# Decoupling the two spins with squares of Cholesky vectors: 8 electrons in 6 orbitals of the molecule C=NC=NN with its C3–N4–N5–H9 dihedral at 150°

The molecule C₂H₅N₃ (SMILES C=NC=NN, with its heavy atoms numbered from the left), turned about its N4–N5 bond so that the dihedral C3–N4–N5–H9 is 150° (from 161°). Bond lengths in Å: N2–C3 1.38; C3–N4 1.28. We keep 8 electrons in 6 localized RHF/6-31G orbitals, and freeze the other 30. Filled in the mean field: 1 = σ(N2–C3), 2 = sp(N4), 3 = π(C3–N4), 4 = p(N5). Empty: 5 = π*(C3–N4), 6 = σ*(N2–C3). The exchange integrals (pq|pq) listed below are rounded up, to keep the repulsion positive.

H = Σ h_pq E_pq + ½ Σ (pq|rs) (E_pq E_rs − δ_qr E_ps), where E_pq = a†_p↑ a_q↑ + a†_p↓ a_q↓. It is defined by these rounded integrals, in units of 5 millihartree, with h_pq = h_qp and (pq|rs) = (qp|rs) = (rs|pq). Any others are zero.
h11 = −680, h22 = −664, h33 = −624, h44 = −544, h55 = −571, h66 = −458, h12 = 17, h13 = 2, h14 = −1, h15 = 1, h16 = 35, h23 = 1, h24 = −13, h25 = −2, h26 = 7, h34 = −24, h35 = 47, h36 = −1, h45 = 16, h46 = 1, h56 = −1
(11|11) = 156, (11|22) = 50, (11|33) = 74, (11|44) = 45, (11|55) = 80, (11|66) = 140, (22|22) = 154, (22|33) = 93, (22|44) = 62, (22|55) = 96, (22|66) = 56, (33|33) = 97, (33|44) = 56, (33|55) = 98, (33|66) = 79, (44|44) = 132, (44|55) = 61, (44|66) = 45, (55|55) = 103, (55|66) = 84, (66|66) = 137
(12|12) = 1, (13|13) = 4, (14|14) = 1, (15|15) = 4, (16|16) = 34, (23|23) = 7, (24|24) = 1, (25|25) = 9, (26|26) = 3, (34|34) = 2, (35|35) = 31, (36|36) = 3, (45|45) = 6, (46|46) = 1, (56|56) = 5
(11|12) = 1, (11|14) = 1, (11|16) = 10, (11|26) = 8, (11|34) = −4, (11|35) = 20, (11|45) = −6, (11|46) = −1, (22|12) = −1, (22|16) = −8, (22|26) = −13, (22|34) = 6, (22|35) = −32, (22|45) = −6, (33|12) = −2, (33|16) = −14, (33|26) = −2, (33|34) = 1, (33|35) = −6, (33|45) = −8, (44|12) = −1, (44|16) = −2, (44|23) = −1, (44|24) = 1, (44|25) = 1, (44|26) = −2, (44|34) = 3, (44|35) = −10, (44|45) = 16, (55|12) = −2, (55|16) = −14, (55|26) = −2, (55|34) = 1, (55|35) = −6, (55|45) = −8, (66|14) = 1, (66|16) = 5, (66|26) = 7, (66|34) = −4, (66|35) = 19, (66|45) = −7, (66|46) = −1
(12|16) = 3, (13|14) = −1, (13|15) = 3, (13|25) = −1, (13|36) = −3, (13|46) = 1, (13|56) = −3, (14|15) = −1, (14|36) = 1, (14|56) = 1, (15|25) = −1, (15|36) = −3, (15|46) = 1, (15|56) = −3, (16|26) = 1, (16|34) = 1, (16|35) = −6, (16|45) = 2, (23|24) = 1, (23|25) = −7, (23|56) = 1, (24|25) = −1, (25|35) = 1, (25|36) = 1, (26|34) = −1, (26|35) = 6, (34|35) = −6, (35|45) = −1, (36|46) = −1, (36|56) = 3, (46|56) = −1

Proved bounds are rounded outwards, and the gaps between them come from the printed numbers. Means, estimates and other approximate numbers below are rounded one at a time, so a list of them can miss its exact total in the last digit, and one that shows as zero may just be small. The bounds and gains that are used to compare choices come from unrounded coefficients, so a proof with rounded ones can differ from them. Choices that are combined are tuned again together, so their gains do not simply add.

The aim is to bound the lowest energy E of 8 electrons from below. Every level has a state with four electrons of each spin. One spin then has 15 states, against 225 for both together. So the plan is to pay for the repulsion between opposite spins with squares, and to solve what is left for each spin exactly.

## A trial state

H is small enough to diagonalize numerically, so we use the ground state and its energy to choose a short trial state, allowing up to seven configurations and 26 determinants in all. For an upper bound, mix these configurations, where |22↑↓20⟩ means a†_1↑ a†_1↓ a†_2↑ a†_2↓ a†_3↑ a†_4↓ a†_5↑ a†_5↓ acting on the vacuum, and so on:
φ1 = |222200⟩
φ2 = |220220⟩
φ3 = |022202⟩
φ4 = |↑2↓2↑↓⟩ − |↑2↓2↓↑⟩ − |↓2↑2↑↓⟩ + |↓2↑2↓↑⟩
φ5 = |202220⟩
φ6 = |2↑↑2↓↓⟩ − |2↑↓2↑↓⟩ − |2↓↑2↓↑⟩ + |2↓↓2↑↑⟩
φ7 = |22↑↓20⟩ − |22↓↑20⟩
The determinant |222200⟩ has the energy −2·680 − 2·664 − 2·624 − 2·544 + 156 + 154 + 97 + 132 + 4·50 + 4·74 + 4·45 + 4·93 + 4·62 + 4·56 − 2·1 − 2·4 − 2·1 − 2·7 − 2·1 − 2·2 = −2997. By the Slater–Condon rules, the lower triangle of ⟨φi|H + 2997|φj⟩ is
φ1: 0
φ2: 31, 156
φ3: 34, 0, 467
φ4: 18, 0, 0, 1128
φ5: 9, 7, 0, 0, 207
φ6: 22, 22, 0, 16, −4, 1236
φ7: 2, −28, 0, 0, −2, 0, 324
Take ψ = 200 φ1 − 38 φ2 − 14 φ3 − 3 φ4 − 7 φ5 − 3 φ6 − 4 φ7. Then ⟨ψ|H + 2997|ψ⟩ = −384365 and ⟨ψ|ψ⟩ = 41793, so E ≤ −2997 − 384365/41793 ≤ −3006.19.

## The repulsion between the spins

For one spin, let δn1 be the occupation of orbital 1 less its value in φ1, let T12 = a†_1 a_2 + a†_2 a_1, and so on, and let X_pq be δn_p for p = q and T_pq for p < q. Then
H = −1299 + H↑ + H↓ + C, with C = Σ (pq|rs) X_pq↑ X_rs↓.
Here H↑ has all the terms that act only on up electrons, along with the mean field of the down electrons in φ1, and likewise H↓. Eliminate δn6, since the δn add up to zero, and factorize C by Cholesky's method, each time taking the largest remaining diagonal element among the T that excite φ1. Stop at a limit of seven vectors. With the vectors rounded, and their weights lowered to keep the rest positive,
C = 33.8 L1↑ L1↓ + 29.6 L2↑ L2↓ + 8.9 L3↑ L3↓ + 5.8 L4↑ L4↓ + 3.8 L5↑ L5↓ + 1.6 L6↑ L6↓ + 0.8 L7↑ L7↓ + C′
L1 = T16 + 0.15 δn1 − 0.38 δn2 − 0.56 δn3 − 0.21 δn4 − 0.56 δn5 + 0.09 T12 + 0.03 T26 + 0.03 T34 − 0.18 T35 + 0.06 T45
L2 = T35 + 0.06 δn1 − 1.78 δn2 − 0.95 δn3 − 1.01 δn4 − 0.95 δn5 + 0.02 T12 + 0.03 T25 + 0.21 T26 − 0.19 T34 − 0.02 T45
L3 = T25 − 0.01 δn1 + 0.18 δn2 + 0.09 δn3 + 0.21 δn4 + 0.09 δn5 − 0.11 T13 − 0.11 T15 − 0.78 T23 − 0.11 T24 − 0.02 T26 + 0.02 T34 + 0.01 T35 + 0.11 T36
L4 = T45 + 0.12 δn1 + 0.12 δn2 − 0.07 δn3 + 3.89 δn4 − 0.07 δn5 − 0.03 T12 + 0.01 T26 − 0.03 T34 − 0.01 T35
L5 = T15 + 0.05 δn2 + 0.02 δn3 + 0.05 δn4 + 0.02 δn5 + 0.74 T13 − 0.26 T14 − 0.2 T23 − 0.03 T24 − 0.01 T25 − 0.01 T26 + 0.01 T34 − 0.74 T36 + 0.26 T46 − 0.77 T56
L6 = T26 + 0.28 δn1 − 5.14 δn2 − 1.51 δn3 − 1.62 δn4 − 1.51 δn5 − 0.13 T12 + 0.01 T13 − 0.01 T14 + 0.01 T15 − 0.01 T16 − 0.09 T23 − 0.01 T24 − 0.01 T25 + 0.09 T34 − 0.02 T35 − 0.01 T36 + 0.01 T46 − 0.02 T56
L7 = T36 + 0.02 δn1 − 0.15 δn2 − 0.07 δn3 − 0.11 δn4 − 0.07 δn5 − T13 + 0.33 T14 − 0.1 T15 + 0.25 T23 + 0.03 T24 − 0.01 T25 + 0.01 T26 + 0.01 T34 − 0.01 T35 − 0.33 T46 + 1.03 T56
Exact elimination shows that the matrix of C′ is positive too, so C′ is a sum of more such terms.

## The plain squares

The square (L↑ + L↓)² shows that L↑ L↓ ≥ −½ L↑² − ½ L↓². Using this for every term cancels the repulsion within each spin too, and leaves each spin the one-electron operator
F = −894.5 − 130 δn1 − 33.5 δn2 − 56 δn3 − 25.5 δn4 + 20 δn5 + 90.5 δn6 + 11 T12 + 2 T13 + 0.5 T14 + T15 + 2.5 T16 − 1.5 T23 − 11.5 T24 − 9.5 T26 − 13 T34 − 2.5 T35 − T36 + 8.5 T45 − 0.5 T46 − T56
Its lowest eigenvalue, rounded down and checked in exact arithmetic, gives Onsager's bound, E ≥ −1299 − 2·897.18 = −3093.36, which is about 87.17 below the upper bound. In φ1, each T_ia from a filled to an empty orbital has ⟨T_ia²⟩ = 1, so these squares have the mean Σ (ia|ia) = 4 + 34 + 9 + 3 + 31 + 3 + 6 + 1 = 91.

## Squares that nearly vanish

Let A be the anti-Hermitian partner of L, with a†_i a_a − a†_a a_i in place of each such T_ia, and no other terms. Then L + A annihilates φ1. For any w > 0 and any y,
w |L↑ + y A↑ + L↓/4w|² = ½ L↑ L↓ + w |L↑ + y A↑|² + L↓²/16w,
where |B|² = B†B, and the same square with the spins exchanged pays for the other half. The plain square has w = ¼ and y = 0. With y near 1, a larger w lowers φ1 less, but lowers the state that L excites more. Suppose that L has the weight K, and that the state excited by its first T lies Δ above φ1 in F. If nothing else mattered, the best values would be w = √(Δ² + K²)/4K and y = Δ/√(Δ² + K²), and would raise the bound by K + Δ − √(Δ² + K²).

That estimate takes each vector alone, and ignores all other states and terms. The last column is what each really adds to those above it, with every w and y tuned (computed, not proved).

| vector | K | Δ | estimated w | estimated gain | computed gain |
| --- | --- | --- | --- | --- | --- |
| L1 | 33.8 | 220.5 | 1.6 | 31.22 | 29.75 |
| L2 | 29.6 | 76 | 0.7 | 24.04 | 15.84 |
| L3 | 8.9 | 53.5 | 1.5 | 8.16 | 6.17 |
| L4 | 5.8 | 45.5 | 2.0 | 5.43 | 12.75 |
| L5 | 3.8 | 150 | 9.9 | 3.75 | 3.37 |
| L6 | 1.6 | 124 | 19.4 | 1.59 | 1.59 |
| L7 | 0.8 | 146.5 | 45.8 | 0.80 | 0.66 |

Treat L1, L2, L3, L4, L5, L6 and L7, and keep the plain squares for the rest. Each spin is then left with the matrix F − Σ K (w |L + y A|² + L²/16w − ½ L²). Rounding can spoil the best w and y, so for a proof we tune them three times, with different safety margins, and keep the best rounded set.
Tuning gives (w, y) = (0.81, 0.97) for L1, (w, y) = (0.39, 0.78) for L2, (w, y) = (0.44, 0.93) for L3, (w, y) = (0.31, 1.46) for L4, (w, y) = (0.64, 0.99) for L5, (w, y) = (0.4, 1.21) for L6 and (w, y) = (0.5, 1.14) for L7. With one spin's occupations written in a row, the lowest diagonal elements of its matrix are then about
111100: −861.9, 111010: −845.6, 110110: −834.4, 101110: −840.7, 011110: −760.3, 111001: −768.7, 101101: −771.7, 101011: −759.9
Its lowest eigenvector has a weight of about 0.89 on the mean field, and its lowest eigenvalue is at least −862.16. So E ≥ −1299 − 2·862.16 = −3023.32.

The lower bound is at most 17.13 below the upper bound. Evaluating each nonnegative part in ψ shows where that slack lies.

| part | slack |
| --- | --- |
| the squares for L1 | 1.79 |
| the squares for L2 | 2.59 |
| the squares for L3 | 2.29 |
| the squares for L4 | 3.03 |
| the squares for L5 | 1.20 |
| the squares for L6 | 0.63 |
| the squares for L7 | 0.29 |
| the plain squares for the rest of C | 1.99 |
| each spin's matrix, above its lowest eigenvalue | 3.31 |
| rounding of the total and of the rows above | 0.01 |

## Recentring

Each spin can now move away from the mean field without paying for the repulsion between the two spins' displacements. To make it pay, measure each X from a new centre x. Then
C = Σ (pq|rs) [(X↑ − x)_pq (X↓ − x)_rs + x_pq (X↑ + X↓ − x)_rs].
Treat the first term as before, with the same A, and give each spin its own linear term and half of the constant. The best centres are the means of the X in the lowest state, or mixture of states, that results.

In the present eigenvector, the largest means are about −0.27 for T25, −0.27 for T35 and 0.48 for T45. A numerical search leads to the centres −0.03 for δn2, −0.07 for δn3, −0.05 for δn4, 0.15 for δn5, −0.01 for T12, −0.01 for T13, 0.01 for T14, −0.02 for T15, 0.01 for T16, −0.09 for T23, 0.08 for T24, −0.04 for T25, 0.06 for T26, 0.12 for T34, −0.02 for T35, 0.01 for T36 and −0.02 for T45.
Tuning gives (w, y) = (0.94, 0.96) for L1, (w, y) = (0.44, 0.83) for L2, (w, y) = (0.56, 0.96) for L3, (w, y) = (0.33, 1.01) for L4, (w, y) = (0.88, 1.02) for L5, (w, y) = (0.49, 1.18) for L6 and (w, y) = (0.58, 1.03) for L7. With one spin's occupations written in a row, the lowest diagonal elements of its matrix are then about
111100: −860.2, 111010: −832.3, 110110: −842.4, 101110: −843.9, 011110: −769.1, 101101: −774.5, 011101: −768.8, 100111: −771.7
Its lowest eigenvector has a weight of about 1.00 on the mean field, and its lowest eigenvalue is at least −860.44. So E ≥ −1299 − 2·860.44 = −3019.88.

The lower bound is at most 13.69 below the upper bound. Evaluating each nonnegative part in ψ shows where that slack lies.

| part | slack |
| --- | --- |
| the squares for L1 | 1.34 |
| the squares for L2 | 1.64 |
| the squares for L3 | 1.78 |
| the squares for L4 | 2.75 |
| the squares for L5 | 0.96 |
| the squares for L6 | 0.67 |
| the squares for L7 | 0.25 |
| the plain squares for the rest of C | 2.10 |
| each spin's matrix, above its lowest eigenvalue | 2.19 |
| rounding of the total and of the rows above | 0.01 |

## Result

So −3019.88 ≤ E ≤ −3006.19 is proved for this Hamiltonian. The window is 13.69 wide (about 68 millihartree), against the 9.19 by which the upper bound lies below the mean-field determinant. Diagonalizing in floating point gives E ≈ −3006.71, which isn't part of the proof.

# The same method for 8 electrons in 6 orbitals of the molecule C=NC=NN with its C3–N4–N5–H9 dihedral at 120°

The molecule C₂H₅N₃ (SMILES C=NC=NN, with its heavy atoms numbered from the left), turned about its N4–N5 bond so that the dihedral C3–N4–N5–H9 is 120° (from 161°). Bond lengths in Å: N2–C3 1.38; C3–N4 1.28. We keep 8 electrons in 6 localized RHF/6-31G orbitals, and freeze the other 30. Filled in the mean field: 1 = σ(N2–C3), 2 = sp(N4), 3 = π(C3–N4), 4 = p(N5). Empty: 5 = π*(C3–N4), 6 = σ*(N2–C3). The exchange integrals (pq|pq) listed below are rounded up, to keep the repulsion positive.

H = Σ h_pq E_pq + ½ Σ (pq|rs) (E_pq E_rs − δ_qr E_ps), where E_pq = a†_p↑ a_q↑ + a†_p↓ a_q↓. It is defined by these rounded integrals, in units of 5 millihartree, with h_pq = h_qp and (pq|rs) = (qp|rs) = (rs|pq). Any others are zero.
h11 = −678, h22 = −664, h33 = −626, h44 = −543, h55 = −570, h66 = −456, h12 = 17, h13 = 1, h14 = −1, h16 = 34, h23 = 1, h24 = −19, h25 = −1, h26 = 8, h34 = −10, h35 = 48, h36 = −1, h45 = 6, h46 = 1, h56 = −1
(11|11) = 156, (11|22) = 51, (11|33) = 73, (11|44) = 45, (11|55) = 82, (11|66) = 140, (22|22) = 155, (22|33) = 95, (22|44) = 61, (22|55) = 95, (22|66) = 56, (33|33) = 98, (33|44) = 56, (33|55) = 99, (33|66) = 77, (44|44) = 137, (44|55) = 56, (44|66) = 45, (55|55) = 105, (55|66) = 87, (66|66) = 137
(12|12) = 1, (13|13) = 3, (14|14) = 1, (15|15) = 4, (16|16) = 34, (23|23) = 8, (24|24) = 1, (25|25) = 8, (26|26) = 3, (34|34) = 1, (35|35) = 31, (36|36) = 3, (45|45) = 2, (46|46) = 1, (56|56) = 5
(11|12) = 1, (11|14) = 1, (11|16) = 10, (11|26) = 8, (11|34) = −2, (11|35) = 20, (11|45) = −3, (11|46) = −1, (22|12) = −1, (22|16) = −8, (22|26) = −13, (22|34) = 2, (22|35) = −32, (22|45) = −2, (33|12) = −2, (33|14) = 1, (33|16) = −13, (33|26) = −3, (33|34) = 1, (33|35) = −8, (33|45) = −3, (44|12) = −1, (44|16) = −2, (44|24) = 1, (44|26) = −2, (44|34) = 1, (44|35) = −10, (44|45) = 7, (44|46) = 1, (55|12) = −2, (55|14) = 1, (55|16) = −15, (55|26) = −2, (55|35) = −3, (55|45) = −3, (66|14) = 1, (66|16) = 5, (66|26) = 7, (66|34) = −2, (66|35) = 20, (66|45) = −3, (66|46) = −1
(12|16) = 3, (13|15) = 3, (13|25) = −1, (13|36) = −2, (13|56) = −3, (15|25) = −1, (15|36) = −3, (15|56) = −4, (16|26) = 1, (16|35) = −6, (16|45) = 1, (23|25) = −7, (23|56) = 1, (24|35) = −1, (25|36) = 1, (26|35) = 6, (34|35) = −2, (35|45) = −1, (35|46) = −1, (36|56) = 3

The aim is to bound the lowest energy E of 8 electrons from below. Every level has a state with four electrons of each spin. One spin then has 15 states, against 225 for both together.

## A trial state

H is small enough to diagonalize numerically, so we use the ground state and its energy to choose a short trial state, allowing up to seven configurations and 26 determinants in all. For an upper bound, mix these configurations, where |↑2↓2↑↓⟩ means a†_1↑ a†_2↑ a†_2↓ a†_3↓ a†_4↑ a†_4↓ a†_5↑ a†_6↓ acting on the vacuum, and so on:
φ1 = |222200⟩
φ2 = |220220⟩
φ3 = |022202⟩
φ4 = |↑2↓2↑↓⟩ − |↑2↓2↓↑⟩ − |↓2↑2↑↓⟩ + |↓2↑2↓↑⟩
φ5 = |2↑↑2↓↓⟩ − |2↑↓2↑↓⟩ − |2↓↑2↓↑⟩ + |2↓↓2↑↑⟩
φ6 = |202220⟩
φ7 = |020222⟩
The determinant |222200⟩ has the energy −2·678 − 2·664 − 2·626 − 2·543 + 156 + 155 + 98 + 137 + 4·51 + 4·73 + 4·45 + 4·95 + 4·61 + 4·56 − 2·1 − 2·3 − 2·1 − 2·8 − 2·1 − 2·1 = −2982. By the Slater–Condon rules, the lower triangle of ⟨φi|H + 2982|φj⟩ is
φ1: 0
φ2: 31, 151
φ3: 34, 0, 457
φ4: 18, 0, 0, 1100
φ5: 22, 22, 0, 16, 1228
φ6: 8, 8, 0, 0, −4, 204
φ7: 0, 34, 31, 18, 0, 0, 610
Take ψ = 200 φ1 − 39 φ2 − 15 φ3 − 3 φ4 − 3 φ5 − 6 φ6 + 3 φ7. Then ⟨ψ|H + 2982|ψ⟩ = −390552 and ⟨ψ|ψ⟩ = 41863, so E ≤ −2982 − 390552/41863 ≤ −2991.32.

## The repulsion between the spins

For one spin, let δn1 be the occupation of orbital 1 less its value in φ1, let T12 = a†_1 a_2 + a†_2 a_1, and so on, and let X_pq be δn_p for p = q and T_pq for p < q. Then
H = −1308 + H↑ + H↓ + C, with C = Σ (pq|rs) X_pq↑ X_rs↓.
Eliminate δn6, since the δn add up to zero, and factorize C by Cholesky's method, each time taking the largest remaining diagonal element among the T that excite φ1. Stop at a limit of seven vectors. With the vectors rounded, and their weights lowered to keep the rest positive,
C = 33.8 L1↑ L1↓ + 29.6 L2↑ L2↓ + 7.9 L3↑ L3↓ + 3.8 L4↑ L4↓ + 1.9 L5↑ L5↓ + 1.6 L6↑ L6↓ + 0.9 L7↑ L7↓ + C′
L1 = T16 + 0.15 δn1 − 0.38 δn2 − 0.53 δn3 − 0.21 δn4 − 0.59 δn5 + 0.09 T12 + 0.03 T26 − 0.18 T35 + 0.03 T45
L2 = T35 + 0.03 δn1 − 1.82 δn2 − 1.04 δn3 − 1.05 δn4 − 0.89 δn5 + 0.02 T12 − 0.03 T24 + 0.21 T26 − 0.07 T34 − 0.03 T45 − 0.03 T46
L3 = T25 − 0.13 T13 − 0.13 T15 − 0.88 T23 + 0.13 T36
L4 = T15 + 0.74 T13 − 0.23 T23 + 0.01 T25 − 0.74 T36 − 1.03 T56
L5 = T45 − 0.06 δn1 − 0.12 δn2 − 0.2 δn3 + 4.78 δn4 − 0.1 δn5 − 0.04 T12 − 0.01 T16 − 0.01 T24 + 0.08 T26 − 0.03 T34 + 0.04 T35 − 0.01 T46
L6 = T26 + 0.41 δn1 − 5.01 δn2 − 1.8 δn3 − 1.81 δn4 − 1.73 δn5 − 0.13 T12 − 0.01 T16 + 0.11 T24 + 0.27 T34 − 0.02 T35 + 0.11 T46
L7 = T46 − 0.05 δn1 + 0.28 δn2 + 0.41 δn3 + 1.55 δn4 + 0.54 δn5 + 0.04 T12 − 0.05 T24 + 0.01 T26 − 0.12 T34 − 0.11 T35 − 0.01 T45
Exact elimination shows that the matrix of C′ is positive too, so C′ is a sum of more such terms.

## The plain squares

The square (L↑ + L↓)² shows that L↑ L↓ ≥ −½ L↑² − ½ L↓². Using this for every term cancels the repulsion within each spin too, and leaves each spin the one-electron operator
F = −880 − 127.5 δn1 − 28 δn2 − 54 δn3 − 16.5 δn4 + 16.5 δn5 + 88.5 δn6 + 11 T12 + T13 + 2.5 T14 + 3.5 T16 + T23 − 17.5 T24 − T25 − 10.5 T26 − 6.5 T34 − 6 T35 − T36 + 3 T45 + T46 − T56
Its lowest eigenvalue, rounded down and checked in exact arithmetic, gives Onsager's bound, E ≥ −1308 − 2·882.17 = −3072.34, which is about 81.02 below the upper bound. In φ1, each T_ia from a filled to an empty orbital has ⟨T_ia²⟩ = 1, so these squares have the mean Σ (ia|ia) = 4 + 34 + 8 + 3 + 31 + 3 + 2 + 1 = 86.

## Squares that nearly vanish

The last column is what each really adds to those above it, with every w and y tuned (computed, not proved).

| vector | K | Δ | estimated w | estimated gain | computed gain |
| --- | --- | --- | --- | --- | --- |
| L1 | 33.8 | 216 | 1.6 | 31.17 | 29.41 |
| L2 | 29.6 | 70.5 | 0.6 | 23.64 | 16.61 |
| L3 | 7.9 | 44.5 | 1.4 | 7.20 | 3.54 |
| L4 | 3.8 | 144 | 9.5 | 3.75 | 2.79 |
| L5 | 1.9 | 33 | 4.3 | 1.85 | 5.33 |
| L6 | 1.6 | 116.5 | 18.2 | 1.59 | 1.36 |
| L7 | 0.9 | 105 | 29.2 | 0.90 | 0.37 |

Treat L1, L2, L3, L4, L5 and L6, and keep the plain squares for the rest.
Tuning gives (w, y) = (0.72, 0.99) for L1, (w, y) = (0.34, 0.79) for L2, (w, y) = (0.28, 0.61) for L3, (w, y) = (0.43, 1.03) for L4, (w, y) = (0.29, 1.91) for L5 and (w, y) = (0.32, 1.25) for L6. With one spin's occupations written in a row, the lowest diagonal elements of its matrix are then about
111100: −851.7, 111010: −837.7, 110110: −820.8, 101110: −826.1, 011110: −746.7, 111001: −764.3, 101101: −760.7, 101011: −745.3
Its lowest eigenvector has a weight of about 0.60 on the mean field, and its lowest eigenvalue is at least −852.74. So E ≥ −1308 − 2·852.74 = −3013.48.

The lower bound is at most 22.16 below the upper bound.

| part | slack |
| --- | --- |
| the squares for L1 | 1.95 |
| the squares for L2 | 3.34 |
| the squares for L3 | 4.08 |
| the squares for L4 | 1.70 |
| the squares for L5 | 1.68 |
| the squares for L6 | 0.75 |
| the plain squares for the rest of C | 3.01 |
| each spin's matrix, above its lowest eigenvalue | 5.64 |
| rounding of the total and of the rows above | 0.01 |

## Recentring

Each spin can now move away from the mean field without paying for the repulsion between the two spins' displacements. To make it pay, measure each X from a new centre x.

In the present eigenvector, the largest means are about 0.40 for δn5, −0.51 for T25 and 0.82 for T45. With every vector treated, and the centres tuned to suit, going back to the plain square would lose about 0.69 for L7 (computed, not proved). So treat the same vectors as before. For that choice, a numerical search leads to the centres −0.05 for δn2, −0.06 for δn3, −0.06 for δn4, 0.17 for δn5, −0.01 for T12, −0.01 for T13, 0.01 for T14, 0.01 for T16, −0.11 for T23, 0.11 for T24, −0.03 for T25, 0.07 for T26, 0.12 for T34, −0.04 for T35, 0.01 for T36, 0.03 for T45 and −0.03 for T46.
Tuning gives (w, y) = (0.97, 0.96) for L1, (w, y) = (0.47, 0.86) for L2, (w, y) = (0.47, 0.88) for L3, (w, y) = (0.8, 1.02) for L4, (w, y) = (0.3, 0.78) for L5 and (w, y) = (0.47, 1.2) for L6. With one spin's occupations written in a row, the lowest diagonal elements of its matrix are then about
111100: −848.0, 111010: −820.8, 110110: −837.2, 101110: −829.8, 101101: −765.3, 011101: −763.9, 100111: −763.5, 010111: −763.2
Its lowest eigenvector has a weight of about 1.00 on the mean field, and its lowest eigenvalue is at least −848.32. So E ≥ −1308 − 2·848.32 = −3004.64.

The lower bound is at most 13.32 below the upper bound.

| part | slack |
| --- | --- |
| the squares for L1 | 1.01 |
| the squares for L2 | 1.14 |
| the squares for L3 | 2.23 |
| the squares for L4 | 1.09 |
| the squares for L5 | 1.08 |
| the squares for L6 | 0.84 |
| the plain squares for the rest of C | 3.81 |
| each spin's matrix, above its lowest eigenvalue | 2.12 |

## Result

So −3004.64 ≤ E ≤ −2991.32 is proved for this Hamiltonian. The window is 13.32 wide (about 67 millihartree), against the 9.32 by which the upper bound lies below the mean-field determinant. Diagonalizing in floating point gives E ≈ −2991.74, which isn't part of the proof.

# The same method for 8 electrons in 6 orbitals of the molecule C=NC=NN with its C3–N4–N5–H9 dihedral at 0°

The molecule C₂H₅N₃ (SMILES C=NC=NN, with its heavy atoms numbered from the left), turned about its N4–N5 bond so that the dihedral C3–N4–N5–H9 is 0° (from 161°). Bond lengths in Å: N2–C3 1.38; C3–N4 1.28. We keep 8 electrons in 6 localized RHF/6-31G orbitals, and freeze the other 30. Filled in the mean field: 1 = σ(N2–C3), 2 = sp(N4), 3 = π(C3–N4), 4 = p(N5). Empty: 5 = π*(C3–N4), 6 = σ*(N2–C3). The exchange integrals (pq|pq) listed below are rounded up, to keep the repulsion positive.

H = Σ h_pq E_pq + ½ Σ (pq|rs) (E_pq E_rs − δ_qr E_ps), where E_pq = a†_p↑ a_q↑ + a†_p↓ a_q↓. It is defined by these rounded integrals, in units of 5 millihartree, with h_pq = h_qp and (pq|rs) = (qp|rs) = (rs|pq). Any others are zero.
h11 = −680, h22 = −664, h33 = −621, h44 = −540, h55 = −572, h66 = −459, h12 = 16, h14 = 1, h16 = 36, h23 = −1, h24 = −2, h25 = 1, h26 = 7, h34 = −31, h35 = 47, h45 = 24, h56 = −1
(11|11) = 156, (11|22) = 50, (11|33) = 76, (11|44) = 43, (11|55) = 77, (11|66) = 140, (22|22) = 154, (22|33) = 91, (22|44) = 63, (22|55) = 98, (22|66) = 56, (33|33) = 97, (33|44) = 56, (33|55) = 97, (33|66) = 80, (44|44) = 128, (44|55) = 64, (44|66) = 44, (55|55) = 103, (55|66) = 82, (66|66) = 137
(12|12) = 1, (13|13) = 4, (14|14) = 1, (15|15) = 4, (16|16) = 34, (23|23) = 7, (24|24) = 1, (25|25) = 9, (26|26) = 3, (34|34) = 3, (35|35) = 30, (36|36) = 4, (45|45) = 9, (46|46) = 1, (56|56) = 5
(11|12) = 1, (11|16) = 10, (11|26) = 8, (11|34) = −5, (11|35) = 20, (11|45) = −8, (22|12) = −1, (22|16) = −8, (22|26) = −13, (22|34) = 8, (22|35) = −32, (22|45) = −8, (33|12) = −2, (33|16) = −14, (33|26) = −2, (33|34) = 1, (33|35) = −4, (33|45) = −10, (44|16) = −3, (44|26) = −2, (44|34) = 3, (44|35) = −11, (44|45) = 19, (55|12) = −2, (55|16) = −14, (55|26) = −3, (55|34) = 2, (55|35) = −8, (55|45) = −9, (66|16) = 5, (66|26) = 7, (66|34) = −5, (66|35) = 19, (66|45) = −9
(12|16) = 3, (13|14) = −1, (13|15) = 3, (13|25) = −1, (13|36) = −3, (13|46) = 1, (13|56) = −3, (14|15) = −1, (14|36) = 1, (14|56) = 1, (15|25) = −1, (15|36) = −3, (15|46) = 1, (15|56) = −3, (16|26) = 1, (16|34) = 1, (16|35) = −7, (16|45) = 3, (23|24) = 1, (23|25) = −7, (23|56) = 1, (24|25) = −2, (25|36) = 1, (26|34) = −1, (26|35) = 6, (34|35) = −7, (35|45) = −1, (36|46) = −1, (36|56) = 3, (46|56) = −1

The aim is to bound the lowest energy E of 8 electrons from below. Every level has a state with four electrons of each spin. One spin then has 15 states, against 225 for both together.

## A trial state

H is small enough to diagonalize numerically, so we use the ground state and its energy to choose a short trial state, allowing up to seven configurations and 26 determinants in all. For an upper bound, mix these configurations, where |↑2↓2↑↓⟩ means a†_1↑ a†_2↑ a†_2↓ a†_3↓ a†_4↑ a†_4↓ a†_5↑ a†_6↓ acting on the vacuum, and so on:
φ1 = |222200⟩
φ2 = |220220⟩
φ3 = |022202⟩
φ4 = |↑2↓2↑↓⟩ − |↑2↓2↓↑⟩ − |↓2↑2↑↓⟩ + |↓2↑2↓↑⟩
φ5 = |202220⟩
φ6 = |2↑↑2↓↓⟩ − |2↑↓2↑↓⟩ − |2↓↑2↓↑⟩ + |2↓↓2↑↑⟩
φ7 = |222020⟩
The determinant |222200⟩ has the energy −2·680 − 2·664 − 2·621 − 2·540 + 156 + 154 + 97 + 128 + 4·50 + 4·76 + 4·43 + 4·91 + 4·63 + 4·56 − 2·1 − 2·4 − 2·1 − 2·7 − 2·1 − 2·3 = −2993. By the Slater–Condon rules, the lower triangle of ⟨φi|H + 2993|φj⟩ is
φ1: 0
φ2: 30, 152
φ3: 34, 0, 463
φ4: 20, 2, 2, 1120
φ5: 9, 7, 0, 0, 201
φ6: 22, 22, 0, 18, −4, 1194
φ7: 9, 3, 0, 0, 1, 0, 275
Take ψ = 200 φ1 − 36 φ2 − 14 φ3 − 3 φ4 − 7 φ5 − 3 φ6 − 6 φ7. Then ⟨ψ|H + 2993|ψ⟩ = −380869 and ⟨ψ|ψ⟩ = 41649, so E ≤ −2993 − 380869/41649 ≤ −3002.14.

## The repulsion between the spins

For one spin, let δn1 be the occupation of orbital 1 less its value in φ1, let T12 = a†_1 a_2 + a†_2 a_1, and so on, and let X_pq be δn_p for p = q and T_pq for p < q. Then
H = −1293 + H↑ + H↓ + C, with C = Σ (pq|rs) X_pq↑ X_rs↓.
Eliminate δn6, since the δn add up to zero, and factorize C by Cholesky's method, each time taking the largest remaining diagonal element among the T that excite φ1. Stop at a limit of seven vectors. With the vectors rounded, and their weights lowered to keep the rest positive,
C = 33.7 L1↑ L1↓ + 28.3 L2↑ L2↓ + 8.9 L3↑ L3↓ + 8.6 L4↑ L4↓ + 3.7 L5↑ L5↓ + 1.8 L6↑ L6↓ + 1.5 L7↑ L7↓ + C′
L1 = T16 + 0.15 δn1 − 0.38 δn2 − 0.56 δn3 − 0.24 δn4 − 0.56 δn5 + 0.09 T12 + 0.03 T26 + 0.03 T34 − 0.21 T35 + 0.09 T45
L2 = T35 + 0.07 δn1 − 1.88 δn2 − 0.95 δn3 − 1.11 δn4 − 1.09 δn5 + 0.02 T12 + 0.22 T26 − 0.24 T34 − 0.01 T45
L3 = T25 − 0.11 T13 − 0.11 T15 − 0.78 T23 − 0.22 T24 + 0.11 T36
L4 = T45 + 0.06 δn1 + 0.19 δn2 + 0.05 δn3 + 3.26 δn4 + 0.16 δn5 − 0.03 T12 − 0.02 T34 − 0.01 T35
L5 = T15 + 0.74 T13 − 0.26 T14 − 0.2 T23 − 0.06 T24 − 0.01 T25 − 0.74 T36 + 0.26 T46 − 0.77 T56
L6 = T36 − 0.46 T13 + 0.15 T14 − 0.08 T15 + 0.12 T23 + 0.03 T24 − 0.15 T46 + 0.48 T56
L7 = T26 + 0.26 δn1 − 4.94 δn2 − 1.57 δn3 − 1.15 δn4 − 1.65 δn5 − 0.13 T12 − 0.01 T16 + 0.29 T34 − 0.01 T35 − 0.02 T45
Exact elimination shows that the matrix of C′ is positive too, so C′ is a sum of more such terms.

## The plain squares

The square (L↑ + L↓)² shows that L↑ L↓ ≥ −½ L↑² − ½ L↓². Using this for every term cancels the repulsion within each spin too, and leaves each spin the one-electron operator
F = −897 − 130 δn1 − 35.5 δn2 − 53.5 δn3 − 31.5 δn4 + 20 δn5 + 89 δn6 + 12 T12 + T14 + 1.5 T16 − T23 − 2 T24 + T25 − 9.5 T26 − 18 T34 − 0.5 T35 + 10.5 T45 − T56
Its lowest eigenvalue, rounded down and checked in exact arithmetic, gives Onsager's bound, E ≥ −1293 − 2·900.02 = −3093.04, which is about 90.90 below the upper bound. In φ1, each T_ia from a filled to an empty orbital has ⟨T_ia²⟩ = 1, so these squares have the mean Σ (ia|ia) = 4 + 34 + 9 + 3 + 30 + 4 + 9 + 1 = 94.

## Squares that nearly vanish

The last column is what each really adds to those above it, with every w and y tuned (computed, not proved).

| vector | K | Δ | estimated w | estimated gain | computed gain |
| --- | --- | --- | --- | --- | --- |
| L1 | 33.7 | 219 | 1.6 | 31.12 | 29.99 |
| L2 | 28.3 | 73.5 | 0.7 | 23.04 | 13.65 |
| L3 | 8.9 | 55.5 | 1.6 | 8.19 | 7.74 |
| L4 | 8.6 | 51.5 | 1.5 | 7.89 | 14.42 |
| L5 | 3.7 | 150 | 10.1 | 3.65 | 3.35 |
| L6 | 1.8 | 142.5 | 19.8 | 1.79 | 1.38 |
| L7 | 1.5 | 124.5 | 20.8 | 1.49 | 1.91 |

Treat L1, L2, L3, L4, L5, L6 and L7, and keep the plain squares for the rest.
Tuning gives (w, y) = (0.77, 0.95) for L1, (w, y) = (0.37, 0.72) for L2, (w, y) = (0.74, 1.02) for L3, (w, y) = (0.33, 1.31) for L4, (w, y) = (0.64, 1) for L5, (w, y) = (0.9, 1.06) for L6 and (w, y) = (0.7, 1.21) for L7. With one spin's occupations written in a row, the lowest diagonal elements of its matrix are then about
111100: −863.3, 111010: −846.0, 110110: −837.0, 101110: −857.4, 111001: −768.2, 101101: −783.9, 101011: −780.1, 100111: −780.2
Its lowest eigenvector has a weight of about 0.26 on the mean field, and its lowest eigenvalue is at least −863.93. So E ≥ −1293 − 2·863.93 = −3020.86.

The lower bound is at most 18.72 below the upper bound.

| part | slack |
| --- | --- |
| the squares for L1 | 2.03 |
| the squares for L2 | 3.62 |
| the squares for L3 | 1.34 |
| the squares for L4 | 3.36 |
| the squares for L5 | 1.14 |
| the squares for L6 | 0.30 |
| the squares for L7 | 0.45 |
| the plain squares for the rest of C | 2.47 |
| each spin's matrix, above its lowest eigenvalue | 4.01 |

## Recentring

Each spin can now move away from the mean field without paying for the repulsion between the two spins' displacements. To make it pay, measure each X from a new centre x.

In the present eigenvector, the largest means are about 0.73 for δn5, 0.67 for T34 and 0.63 for T45. A numerical search leads to the centres −0.01 for δn2, −0.09 for δn3, −0.05 for δn4, 0.16 for δn5, −0.01 for δn6, 0.01 for T14, −0.01 for T15, 0.01 for T16, −0.05 for T23, 0.05 for T24, −0.07 for T25, 0.08 for T26, 0.14 for T34, −0.01 for T36, −0.04 for T45 and −0.01 for T46.
Tuning gives (w, y) = (0.87, 0.94) for L1, (w, y) = (0.41, 0.8) for L2, (w, y) = (0.74, 1.01) for L3, (w, y) = (0.38, 1.02) for L4, (w, y) = (0.83, 1.03) for L5, (w, y) = (1.07, 1.03) for L6 and (w, y) = (0.81, 1.22) for L7. With one spin's occupations written in a row, the lowest diagonal elements of its matrix are then about
111100: −862.0, 111010: −835.0, 110110: −843.8, 101110: −858.6, 110101: −773.1, 101101: −791.7, 101011: −776.2, 100111: −797.2
Its lowest eigenvector has a weight of about 0.41 on the mean field, and its lowest eigenvalue is at least −862.28. So E ≥ −1293 − 2·862.28 = −3017.56.

The lower bound is at most 15.42 below the upper bound.

| part | slack |
| --- | --- |
| the squares for L1 | 1.64 |
| the squares for L2 | 2.44 |
| the squares for L3 | 1.38 |
| the squares for L4 | 3.05 |
| the squares for L5 | 0.94 |
| the squares for L6 | 0.26 |
| the squares for L7 | 0.49 |
| the plain squares for the rest of C | 2.65 |
| each spin's matrix, above its lowest eigenvalue | 2.57 |

## Result

So −3017.56 ≤ E ≤ −3002.14 is proved for this Hamiltonian. The window is 15.42 wide (about 77 millihartree), against the 9.14 by which the upper bound lies below the mean-field determinant. Diagonalizing in floating point gives E ≈ −3002.87, which isn't part of the proof.